Closing an energy window from both sides: 9 electrons in 8 orbitals of H₂B···H···N=CH₂ with H1 1.21 Å from B and 1.72 Å from N

The reacting complex H₂B···H···N=CH₂, with H1 1.21 Å from B and 1.72 Å from N, in a straight line. It lies in the xy plane. Bond lengths in Å: B–H4 1.16; N–C 1.25. We keep 9 electrons in 8 localized ROHF/def2-SVP orbitals of the doublet, and freeze the other 14. Filled in the mean field: 1 = σ(H1–B), 2 = σ(B–H4), 3 = sp(N), 4 = πz(N–C). Half filled: 5 = p(N). Empty: 6 = πz*(N–C), 7 = σ*(B–H4), 8 = σ*(H1–B).

H = Σ h_pq E_pq + ½ Σ (pq|rs)(E_pq E_rs − δ_qr E_ps), where E_pq = a_p†a_q + b_p†b_q, and a and b annihilate up and down electrons. Our bounds are for this finite model, defined by these rounded integrals, with h_pq = h_qp, (pq|rs) = (qp|rs) = (rs|pq) and all others zero. Repulsion integrals under 12 were replaced by their mean field. All energies are in millihartree.
h11 = −3120, h22 = −2619, h33 = −3741, h44 = −3077, h55 = −3362, h66 = −2735, h77 = −1858, h88 = −2316, h12 = −71, h13 = −105, h15 = 133, h17 = −55, h18 = −163, h23 = 10, h25 = −25, h27 = −118, h28 = 56, h35 = 125, h37 = −13, h38 = 102, h46 = −537, h57 = −2, h58 = −118, h78 = 38
(11|11) = 625, (11|22) = 326, (11|33) = 280, (11|44) = 226, (11|55) = 281, (11|66) = 221, (11|77) = 356, (11|88) = 582, (22|22) = 642, (22|33) = 156, (22|44) = 143, (22|55) = 163, (22|66) = 141, (22|77) = 583, (22|88) = 348, (33|33) = 761, (33|44) = 471, (33|55) = 598, (33|66) = 484, (33|77) = 165, (33|88) = 290, (44|44) = 504, (44|55) = 476, (44|66) = 507, (44|77) = 148, (44|88) = 229, (55|55) = 620, (55|66) = 476, (55|77) = 171, (55|88) = 288, (66|66) = 542, (66|77) = 145, (66|88) = 224, (77|77) = 578, (77|88) = 374, (88|88) = 589
(15|15) = 23, (17|17) = 18, (18|18) = 134, (27|27) = 132, (28|28) = 17, (34|34) = 43, (35|35) = 84, (36|36) = 56, (38|38) = 12, (45|45) = 18, (46|46) = 153, (56|56) = 16, (58|58) = 19, (78|78) = 20
(11|15) = 53, (11|18) = 70, (11|27) = 63, (11|28) = −28, (11|35) = −44, (11|38) = 18, (11|46) = 36, (11|58) = −24, (11|78) = −12, (22|15) = 35, (22|17) = 28, (22|18) = −59, (22|25) = −12, (22|27) = −56, (22|35) = −17, (22|38) = 16, (22|58) = −32, (33|13) = 18, (33|15) = −60, (33|18) = 49, (33|25) = 12, (33|27) = 16, (33|37) = 13, (33|38) = −59, (33|46) = 175, (33|58) = 62, (44|15) = −45, (44|18) = 32, (44|38) = −29, (44|46) = 42, (44|58) = 47, (55|13) = 15, (55|15) = −61, (55|18) = 43, (55|25) = 13, (55|27) = 16, (55|38) = −39, (55|46) = 128, (55|58) = 66, (66|15) = −45, (66|18) = 31, (66|38) = −32, (66|46) = 19, (66|58) = 48, (77|13) = −12, (77|15) = 40, (77|17) = 19, (77|18) = −62, (77|27) = −47, (77|35) = −19, (77|38) = 17, (77|46) = 12, (77|58) = −35, (88|15) = 41, (88|18) = 74, (88|27) = 66, (88|28) = −22, (88|35) = −45, (88|38) = 16, (88|46) = 41, (88|58) = −23
(13|18) = 13, (13|35) = −15, (15|18) = −13, (15|46) = −16, (15|58) = −16, (17|78) = −15, (18|27) = −17, (18|35) = −13, (18|58) = 16, (28|78) = 14, (34|36) = 47, (38|46) = −19, (38|58) = −12, (45|56) = 16, (46|58) = 20

We want a narrow window on the energy E of the lowest doublet. Is the lower bound or the trial state more at fault? The variational 2-RDM (two-electron reduced density matrix) lower bound, or bootstrap, is a semidefinite program. Its unknowns are the one- and two-body moments (expectation values), and it minimizes ⟨H⟩ under conditions that the true state meets. The moments that it finds, the minimizer, need not be those of any state. They can be taken real, and averaged over spin rotations and the changes of orbitals' signs that leave H unchanged. For an open shell, averaging over rotations makes the program smaller but the bound weaker. We start with the sum rules ⟨N⟩ = 9, ⟨E_pq N⟩ = 9⟨E_pq⟩ and ⟨S²⟩ = ¾, and with ⟨O†O⟩ ≥ 0 for every O that removes two electrons (the P condition), adds two (Q) or moves one (G). At each step we try further conditions, going on to larger ones, up to a limit, if none gains much. We shortlist them by their results, and from that list keep the cheapest that gains at least two thirds as much as the best. We then try some larger trial states, and take the smallest that would gain more than that condition did. As if full CI were out of reach, we allow at most 1999 coefficients.

For orbital 1, say, α1 = a1†a1, β1 = b1†b1, α1′ = 1 − α1, n1 = E11, m1 = 2 − n1, q1 = n1 − 1, S1 is its spin, and z1, s1 and d1 project on zero, single and double occupation. A configuration lists the number of electrons in each orbital. The upper bound comes from a cheap configuration-interaction (CI) trial state, here CI in the configurations 22221000, 22201200, 20221020, 02221002, 22021200, 22211100, 22111101 and 11221011, at −16766.762. Its main configurations, with their weights rounded down, are 22221000 94.3%, 22201200 3.6%, 22211100 0.67%, 20221020 0.58%, 02221002 0.56%, 22021200 0.13%. We start from the minimizer's likeliest configuration, and add others, now and later, in order of their gains in perturbation theory. Numbers are computed in floating point unless they are called proved. Proved bounds are rounded outwards. Unproved energies and gains can be off by 1 in their last digit, as we round them so that they add up. Working uses the printed numbers, an expectation value given without working uses the unrounded moments, and a 0 may be a small number rounded.

Step 1. P, Q and G give −16778.036, which leaves a gap of 11.274. We show a few of the moments, rounded, in units of 10⁻⁴. We mostly pick ones that differ a lot from the trial state's, or that a test below depends on.
moment | meaning | trial state | minimizer
m4n6 | holes in πz(N–C) times electrons in πz*(N–C) | 1529 | 1797
S1·S5 | spin correlation of σ(H1–B) and p(N) | 0 | −50
S4·S5 | spin correlation of πz(N–C) and p(N) | −22 | 36
S5·S6 | spin correlation of p(N) and πz*(N–C) | −44 | 15
E64² | a pair from πz(N–C) to πz*(N–C) | −3708 | −3916
E81² | a pair from σ(H1–B) to σ*(H1–B) | −1458 | −1728
E54E65 | electrons from πz(N–C) to p(N) and from p(N) to πz*(N–C) | −1065 | −1633
Against the trial state, the minimizer changes the terms of H that move no electrons by +15.03. Among the others, it saves most on moving a pair from σ(H1–B) to σ*(H1–B) (−3.62), then a pair from πz(N–C) to πz*(N–C) (−3.18), then an electron from πz(N–C) to πz*(N–C) (−2.56).

Erdahl's T1 condition is ⟨O†O + OO†⟩ ≥ 0 for any sum O of products of three annihilators. The three-body terms cancel. T2 is like T1, but for products of a creator followed by two annihilators. The negative eigenvalues of the whole T1 matrix, over spin orbitals, add up to −1771 in those units, with most weight on products of the orbitals 456 (19%), 148 (9%), 158 (8%) and 466 (4%). Those of T2 add up to −8782, led by 4†45 (5%), 6†56 (5%), 4†46 (5%) and 5†46 (5%).

To find the numbered tests, we scan thousands of simple inequalities at the minimizer, and pick a few that it breaks, favouring short ones with a large estimated gain.

(1) This tests the amplitude for moving an electron from πz(N–C) to πz*(N–C) with the T1 operators u = a4b5a6, v = a4b4a5 and w = a5a6b6, writing (u,v) for ⟨u†v + vu†⟩.
(u,u) = ⟨α4β5α6 + α4′β5′α6′⟩ = ⟨¼ m4 + ¼ n6 − ¼ m4q5 − ¼ m4n6 + ¼ q5n6 − ⅓ S4·S5 + ⅓ S4·S6 − ⅓ S5·S6⟩ = ¼(906) + ¼(941) − ¼(45) − ¼(1797) + ¼(58) − ⅓(36) + ⅓(−4) − ⅓(15) ≈ −2.6, which is already impossible
(v,v) = ⟨α4β4α5 + α4′β4′α5′⟩ = ⟨½ − ½ m4 + ½ q5 + z4 − ½ m4q5⟩ = 5000 − ½(906) + ½(59) + 449 − ½(45) = 5003
(w,w) = ⟨α5α6β6 + α5′α6′β6′⟩ = ⟨½ − ½ q5 − ½ n6 + d6 + ½ q5n6⟩ = 5000 − ½(59) − ½(941) + 450 + ½(58) = 4979
(u,v) = ⟨a6†b5†b4a5⟩ = ⟨⅙ E64 + ⅙ E64q5 + ⅓ E54E65⟩ = ⅙(−217) + ⅙(−15) + ⅓(−1633) = −583
(u,w) = ⟨−a5†b6†b5a4⟩ = ⟨−⅙ E64 − ⅙ E64q5 − ⅓ E54E65⟩ = −⅙(−217) − ⅙(−15) − ⅓(−1633) = 583
(v,w) = ⟨a6†b6†b4a4⟩ = ⟨½ E64²⟩ = ½(−3916) = −1958
For O = 13u + v − w, (O,O) = 169(−2.6) + 5003 + 4979 + 26(−583) − 26(583) − 2(−1958) ≈ −16857, which is impossible. The trial state gives 2164.

(2) This tests the amplitude for moving an electron from πz(N–C) to πz*(N–C) with the T2 operators u = a5†a4a6, v = b5†a4b4 and w = b5†a6b6.
(u,u) = ⟨α4α5′α6 + α4′α5α6′⟩ = ⟨¼ m4 + ¼ n6 + ¼ m4q5 − ¼ m4n6 − ¼ q5n6 − ⅓ S4·S5 + ⅓ S4·S6 − ⅓ S5·S6⟩ = ¼(906) + ¼(941) + ¼(45) − ¼(1797) − ¼(58) − ⅓(36) + ⅓(−4) − ⅓(15) ≈ −9.1, which is already impossible
(v,v) = ⟨α4β4β5′ + α4′β4′β5⟩ = ⟨½ − ½ m4 − ½ q5 + z4 + ½ m4q5⟩ = 5000 − ½(906) − ½(59) + 449 + ½(45) = 4989
(w,w) = ⟨β5′α6β6 + β5α6′β6′⟩ = ⟨½ + ½ q5 − ½ n6 + d6 − ½ q5n6⟩ = 5000 + ½(59) − ½(941) + 450 − ½(58) = 4980
(u,v) = ⟨a6†b5†b4a5⟩ = ⟨⅙ E64 + ⅙ E64q5 + ⅓ E54E65⟩ = ⅙(−217) + ⅙(−15) + ⅓(−1633) = −583
(u,w) = ⟨−a5†b6†b5a4⟩ = ⟨−⅙ E64 − ⅙ E64q5 − ⅓ E54E65⟩ = −⅙(−217) − ⅙(−15) − ⅓(−1633) = 583
(v,w) = ⟨a6†b6†b4a4⟩ = ⟨½ E64²⟩ = ½(−3916) = −1958
For O = 12u + v − w, (O,O) = 144(−9.1) + 4989 + 4980 + 24(−583) − 24(583) − 2(−1958) ≈ −15409, which is impossible. The trial state gives 2443.

Braces limit O to some orbitals. Three sets in braces give the orbitals for each of O's three factors. Doublet or quartet limits O to that spin.
A condition's cost is its number of Lagrange multipliers: one for an equation or inequality, and r(r + 1)/2 for each spin block with r rows, which makes 6304 for P, Q and G. Its least eigenvalue is that of its matrix at the current minimizer, in the moments' units, with a row for each distinct product of operators. Its gain is the rise in the bound when we add it and solve again.
To search for good orbitals for a type of condition, we estimate the gains of many choices, solve with up to three of the most promising, and list the best. Other candidates may just take the orbitals of a numbered test. In all we solve with 10 conditions, and list 7.
condition | cost | least eigenvalue | gain
(2) with any coefficients | 6 | −105 | 1.642
(1) with any coefficients | 6 | −98 | 1.555
(1) for every choice of orbitals | 168 | – | 1.569
T2 on {4,5,6} | 423 | −230 | 2.567
T1 on {3,4,6}{4,5,6}{1,3,4,5} | 650 | −164 | 2.213
T1 on {1,3,4,5,6} | 875 | −164 | 2.230
quartet T2 on {1,4,5,6,8} | 1275 | −76 | 2.488
We keep T2 on {4,5,6}, and the gap falls to 8.707.

We can also lower the upper bound. The trial state has 17 coefficients, one for each spin-adapted configuration, and we try some with more.
trial state | coefficients | fall in energy
the same CI with 20201220 and 02201202 added | 19 | 1.156
CISD (up to two electrons moved from 22221000) | 278 | 2.355
CI with at most one singly occupied orbital | 280 | −0.642
multireference CISD (up to two electrons moved from 22221000, 22201200 or 22211100) | 638 | 3.874
We move to multireference CISD (up to two electrons moved from 22221000, 22201200 or 22211100), at −16770.636, and the gap falls to 4.833.

Step 2.
moment | meaning | trial state | minimizer
m1n8 | holes in σ(H1–B) times electrons in σ*(H1–B) | 274 | 336
n6n7 | electrons in πz*(N–C) times electrons in σ*(B–H4) | 11 | 209
n6n8 | electrons in πz*(N–C) times electrons in σ*(H1–B) | 19 | 217
S5·S8 | spin correlation of p(N) and σ*(H1–B) | −4 | −35
E63² | a pair from sp(N) to πz*(N–C) | −705 | −997

The negative eigenvalues of T1 add up to −1574, led by 148 (10%), 158 (9%), 168 (8%) and 247 (5%). Those of T2 add up to −7802, led by 6†18 (2%), 5†18 (2%), 1†15 (2%) and 8†48 (2%).

(3) An odd number of electrons in σ(H1–B), p(N) and σ*(H1–B) leaves a net spin. With Y = m1 − q5 − n8 and T = S1 + S5 + S8, Y + 2Tz is odd, so its square is at least 1, and averaging over rotations gives 3Y² + 4T² ≥ 3.
⟨Y²⟩ = ⟨1 + m1 + n8 + 2 z1 − s5 + 2 d8 − 2 m1q5 − 2 m1n8 + 2 q5n8⟩ = 10000 + 185 + 173 + 2(83) − 9952 + 2(84) − 2(8) − 2(336) + 2(−7) = 38
⟨T²⟩ = ⟨¾ s1 + ¾ s5 + ¾ s8 + 2 S1·S5 + 2 S1·S8 + 2 S5·S8⟩ = ¾(19) + ¾(9952) + ¾(5) + 2(−50) + 2(0) + 2(−35) = 7312
⟨3Y² + 4T² − 3⟩ = 3(38) + 4(7312) − 30000 = −638, which is impossible. The trial state gives 40.

(4) W = S5·S8 − S1·S8 vanishes unless σ*(H1–B) has an unpaired electron. If only orbital 5 has one too, W ≥ −¾, and if only 1 has, W ≥ −¼. If both have, W is 0 in the quartet and ±½√3 in the doublets. So, rounding down, W ≥ −⅞ s8.
⟨⅞ s8 + S5·S8 − S1·S8⟩ = ⅞(5) + (−35) − 0 ≈ −31, which is impossible. The trial state gives 14.6.

We can ask that a few orbitals have a positive reduced density matrix, with only the electron numbers and spins that the other orbitals can complete. Its higher moments are new unknowns, shared with any other condition on those orbitals. A density matrix has a row for each allowed state. Higher moments are chosen to make the least eigenvalue as large as possible, even where kept conditions share them.
We solve with 10 conditions, and list 8.
condition | cost | least eigenvalue | gain
(3) alone | 1 | – | 0.200
density matrix of {1,5,8} | 105 | −2.2 | 1.034
T1 on {1,3,5,8} | 220 | −28 | 0.871
(4) for every choice of orbitals | 336 | – | 0.182
T1 on {2,8}{1,2,3,5,8}{1,2,3,7,8} | 1217 | −33 | 1.429
quartet T2 on {1,4,5,6,8} | 1275 | −48 | 0.847
quartet T2 on {1,2,5,7,8} | 1275 | −36 | 1.201
density matrices of {1,2,7,8} and {1,3,5,8} | 1888 | −0.78 | 2.507
We keep the density matrices of {1,2,7,8} and {1,3,5,8}, and the gap falls to 2.326.

trial state | coefficients | fall in energy
the same CI with 00221022, 20021220 and 02021202 added | 641 | 0.190
the same CI with 00221022, 20021220, 02021202, 10221021, 20111121, 10212120, 20210121 and 00201222 added | 653 | 0.226
CISDT (up to three electrons moved from 22221000) | 984 | −1.229
CISDTQ (up to four electrons moved from 22221000) | 1835 | 0.253
The condition gained more, so the trial state stays.

Step 3.
moment | meaning | trial state | minimizer
z2 | σ(B–H4) empty | 64 | 68
n6n8 | electrons in πz*(N–C) times electrons in σ*(H1–B) | 19 | 156
S2·S5 | spin correlation of σ(B–H4) and p(N) | 0 | −48
E63² | a pair from sp(N) to πz*(N–C) | −705 | −908
E64E85 | electrons from πz(N–C) to πz*(N–C) and from p(N) to σ*(H1–B) | −214 | −569
Against the trial state, the minimizer changes the terms of H that move no electrons by +3.44. Among the others, it saves most on moving two electrons from πz(N–C) and p(N) to πz*(N–C) and σ*(H1–B) (−1.42), then a pair from sp(N) to πz*(N–C) (−1.14), then a pair from σ(H1–B) to σ*(H1–B) (−0.99).

The negative eigenvalues of T1 add up to −1075, led by 148 (16%), 257 (8%), 158 (8%) and 168 (7%). Those of T2 add up to −4735, led by 6†18 (4%), 5†46 (3%), 6†46 (3%) and 2†37 (3%).

(5) The spin of p(N) can couple to σ(B–H4) only while that holds one electron, and S2·S5 is −¾ in a singlet and ¼ in a triplet. So S2·S5 ≥ −¾ s2.
⟨¾ s2 + S2·S5⟩ = ¾(6) + (−48) = −43.5, which is impossible. The trial state gives 2.2.

T2′ extends T2 by letting each of its two squares add its own single annihilators, on any of the same orbitals, to O.
We solve with 20 conditions, and list 9. From a long list like this one we also drop some at random, but never the best of all.
condition | cost | least eigenvalue | gain
density matrix of {2,5} | 15 | −7.2 | 0.020
(5) for every choice of orbitals | 56 | – | 0.017
quartet T2 on {2,3,5,7} | 300 | −30 | 0.052
density matrices of {2,5,7}, {3,4,5}, {3,4,6} and {3,5,6} | 420 | −1.9 | 0.392
T1 on {2,8}{1,2,3,5,8}{1,2,3,7,8} | 1217 | −26 | 0.068
T1 on {1,3,4,5,6,8} | 2695 | −53 | 0.375
T2 on {1,4,5,6,8}†{4,5,8}{1,4,5,6} | 6085 | −68 | 0.168
T2′ on {3,4,5,6,8} | 10455 | −92 | 0.605
all of T1 | 15792 | −57 | 0.579
The last addition has cut the gain of T1 on {2,8}{1,2,3,5,8}{1,2,3,7,8} from 1.429 to 0.068. We keep T2′ on {3,4,5,6,8}, and the gap falls to 1.721.

trial state | coefficients | fall in energy
the same CI with 00221022, 20021220 and 02021202 added | 641 | 0.190
the same CI with 00221022, 20021220, 02021202, 10221021, 20111121, 10212120, 20210121 and 00201222 added | 653 | 0.226
CI with at most three singly occupied orbitals | 1400 | −0.710
CISDTQ (up to four electrons moved from 22221000) | 1835 | 0.253
The condition gained more, so the trial state stays.

Step 4.
moment | meaning | trial state | minimizer
d7 | σ*(B–H4) doubly occupied | 65 | 68
m2n6 | holes in σ(B–H4) times electrons in πz*(N–C) | 11 | 216
n6n7 | electrons in πz*(N–C) times electrons in σ*(B–H4) | 11 | 252
S5·S7 | spin correlation of p(N) and σ*(B–H4) | 0 | 27
E81² | a pair from σ(H1–B) to σ*(H1–B) | −1582 | −1650

The negative eigenvalues of T1 add up to −944, led by 247 (19%), 257 (12%), 266 (8%) and 168 (7%). Those of T2 add up to −3926, led by 6†47 (8%), 4†26 (5%), 2†25 (4%) and 5†27 (4%).

(6) The spin of p(N) can couple to σ*(B–H4) only while that holds one electron. So S5·S7 ≤ ¼ s7.
⟨¼ s7 − S5·S7⟩ = ¼(3) − 27 = −26.25, which is impossible. The trial state gives 0.6.

We solve with 7 conditions, and list 6.
condition | cost | least eigenvalue | gain
density matrix of {5,7} | 15 | −14 | 0.012
(6) for every choice of orbitals | 56 | – | 0.015
density matrices of {2,3,5}, {2,3,7}, {2,5,7} and {4,5,7} | 420 | −3.4 | 0.129
T2 on {4,5,6,7}†{5,7}{1,2,4,5,6} | 3592 | −45 | 0.044
T2 on {1,2,3,5,7} | 9150 | −37 | 0.162
all of T1 | 15792 | −47 | 0.348
We keep all of T1, and the gap falls to 1.373.

trial state | coefficients | fall in energy
the same CI with 00221022, 20021220 and 02021202 added | 641 | 0.190
the same CI with 00221022, 20021220, 02021202, 10221021, 20111121, 10212120, 20210121 and 00201222 added | 653 | 0.226
CISDTQ (up to four electrons moved from 22221000) | 1835 | 0.253
The condition gained more, so the trial state stays.

Step 5.
moment | meaning | trial state | minimizer
m2n6 | holes in σ(B–H4) times electrons in πz*(N–C) | 11 | 130
m4n7 | holes in πz(N–C) times electrons in σ*(B–H4) | 11 | 98
n6n7 | electrons in πz*(N–C) times electrons in σ*(B–H4) | 11 | 123
E72² | a pair from σ(B–H4) to σ*(B–H4) | −1582 | −1625
E81² | a pair from σ(H1–B) to σ*(H1–B) | −1582 | −1631
Against the trial state, the minimizer changes the terms of H that move no electrons by +2.45. Among the others, it saves most on moving a pair from σ(H1–B) to σ*(H1–B) (−0.66), then a pair from σ(B–H4) to σ*(B–H4) (−0.56), then two electrons from σ(H1–B) and πz(N–C) to p(N) and πz*(N–C) (−0.56).

The whole T1 matrix has hardly any negative part. The negative eigenvalues of T2 add up to −339, led by 7†27 (7%), 5†18 (6%), 6†46 (5%) and 1†15 (4%).

We solve with 6 conditions, and list 4.
condition | cost | least eigenvalue | gain
density matrices of {2,3,5}, {2,3,7}, {2,5,7} and {2,6,7} | 420 | −0.95 | 0.051
quartet T2 on {1,2,3,5,7,8} | 4095 | −1.3 | 0.013
T2 on {1,2,3,7,8}†{1,2,3,7}{1,2,7,8} | 7945 | −10 | 0.051
T2 on {1,2,3,5,7} | 9150 | −14 | 0.062
We keep the density matrices of {2,3,5}, {2,3,7}, {2,5,7} and {2,6,7}, and the gap falls to 1.322.

trial state | coefficients | fall in energy
the same CI with 00221022, 20021220 and 02021202 added | 641 | 0.190
the same CI with 00221022, 20021220, 02021202, 10221021, 20111121, 10212120, 20210121 and 00201222 added | 653 | 0.226
CISDTQ (up to four electrons moved from 22221000) | 1835 | 0.253
We move to the same CI with 00221022, 20021220 and 02021202 added, at −16770.826, and the gap falls to 1.132.

We stop here, as the conditions' gains have become small next to their total so far.

These five additions cost 28978. Leaving out each addition in turn would lose 0.000, 0.411, 0.363, 0.268 and 0.051. So T2 on {4,5,6} could now be dropped. For comparison, with the last trial state, P, Q and G would leave 2.444 with all of T1 at a cost of 15792, or 0.232 with all of T2′ at a cost of 164856.

For the member of the multiplet with Sz = S, which S₊ annihilates, instead of the average over rotations, P, Q and G alone would cost 18200 and leave an energy gap of 2.796.

For the conditions that we kept, the Lagrange multipliers write H as a constant plus terms with nonnegative expectation values (a sum-of-squares certificate, too long to print). Rounding them and the trial state, checking in exact arithmetic and rounding the result outwards proves −16771.959 ≤ E ≤ −16770.826.
Evaluating the certificate in the trial state shows where the remaining gap is, rounded so as to add up: 0.027 in P, 0.018 in Q, 0.378 in G, 0.201 in the density matrices of {1,2,7,8} and {1,3,5,8}, 0.250 in T2′ on {3,4,5,6,8}, 0.213 in all of T1 and 0.045 in the density matrices of {2,3,5}, {2,3,7}, {2,5,7} and {2,6,7}. The other condition has under 0.001. Full CI, which is affordable here, gives −16770.900, so 0.074 of the gap is the trial state's own error.